A particle in a convex pentagon

The vertices are A(0, 0), B(6, 1), C(6, 3), D(3, 6) and E(0, 5). Bound the lowest eigenvalue λ of the continuum −∇² with hard walls.

Bounds are rounded outwards (lower ones down, upper ones up), and mean energies are rounded up. Gaps and errors come from the printed bounds.

Each side has a linear function d that vanishes on it, and a point's distance from it is d/|∇d|.

side | function | length | value at (3, 3) | length/distance
AB | d₁ = 6y − x | √37 | 15 | 37/15
BC | d₂ = 6 − x | 2 | 3 | 2/3
CD | d₃ = 9 − x − y | 3√2 | 3 | 2
DE | d₄ = x + 15 − 3y | √10 | 9 | 10/9
EA | d₅ = x | 5 | 3 | 5/3

The area is S = 27, the perimeter P = 20.488, and the last column adds up to Q = 7.9111. As d₁ + 6d₃ + 7d₅ = 54, the inradius is R ≤ 54/(√37 + 6√2 + 7) ≤ 2.504. With j = 2.4048255… the first zero of J₀, the classical inequalities for convex regions give:

name | inequality | bound
Hersch | λ ≥ (π/2R)² | 0.3935
Makai | λ ≥ (πP/4S)² | 0.3551
Faber–Krahn | λ ≥ πj²/S | 0.6729
Pólya–Szegő | λ ≤ j²Q/2S | 0.8473
Pólya | λ ≤ (πP/2S)² | 1.421

Next, |∇ψ|² = (∂yψ)² + (∂xψ)². The longest chords in these directions are (11/2)×(0, 1) (between D and (3, 1/2)) and 6×(1, 0) (between C and (0, 3)). On a chord t×v, the squared derivative along v costs at least π²/t², so λ ≥ π²(4/121 + 1/36) ≥ 0.6004.

Barta's bound is the infimum of −∇²φ/φ for a positive φ. With φ = d₁^0.9 d₂^0.3 d₃^0.8 d₄^0.5 d₅^0.9 that ratio is

3.33/d₁² + 0.21/d₂² + 0.32/d₃² + 2.5/d₄² + 0.09/d₅² − 0.54/(d₁d₂) + 7.2/(d₁d₃) + 17.1/(d₁d₄) + 1.62/(d₁d₅) − 0.48/(d₂d₃) + 0.3/(d₂d₄) + 0.54/(d₂d₅) − 1.6/(d₃d₄) + 1.44/(d₃d₅) − 0.9/(d₄d₅).

Exact Bernstein coefficients on 12 triangles show it to be at least 0.499. At (2.5, 3.1), where d = (16.1, 3.5, 3.4, 8.2, 2.5), it is 0.5009. This bound is below Faber–Krahn's.

Crouzeix–Raviart elements prove λ₂ ≥ 1.68, so Temple's bound is mean − variance/(1.68 − mean). The trial states are d₁d₂d₃d₄d₅ times a polynomial. The mean energy and variance below belong to the polynomial that is best for Temple, and Rayleigh's upper bound has its own.

degree | terms | mean | variance | Temple | Rayleigh | gap/Rayleigh | time
0 | 1 | 0.8422 | 0.2726 | 0.5168 | 0.8422 | 39% | 7 ms
1 | 3 | 0.74851 | 0.0474 | 0.6976 | 0.7459 | 6.5% | 8 ms
2 | 6 | 0.7707 | 0.0572 | 0.7077 | 0.7429 | 4.7% | 10 ms
4 | 15 | 0.79317 | 0.0611 | 0.7242 | 0.7409 | 2.3% | 20 ms
6 | 28 | 0.7928 | 0.05655 | 0.7290 | 0.7403 | 1.5% | 30 ms
8 | 45 | 0.78953 | 0.0509 | 0.7323 | 0.74008 | 1.1% | 50 ms

Lehmann–Goerisch with 536 quintic finite-element functions gives 0.7399694 ≤ λ ≤ 0.7399698. Measured from the latter, Temple's error at degree 8 is about 70 times Rayleigh's. At C, with 135.0°, ψ grows as r^1.33, but these polynomials as r².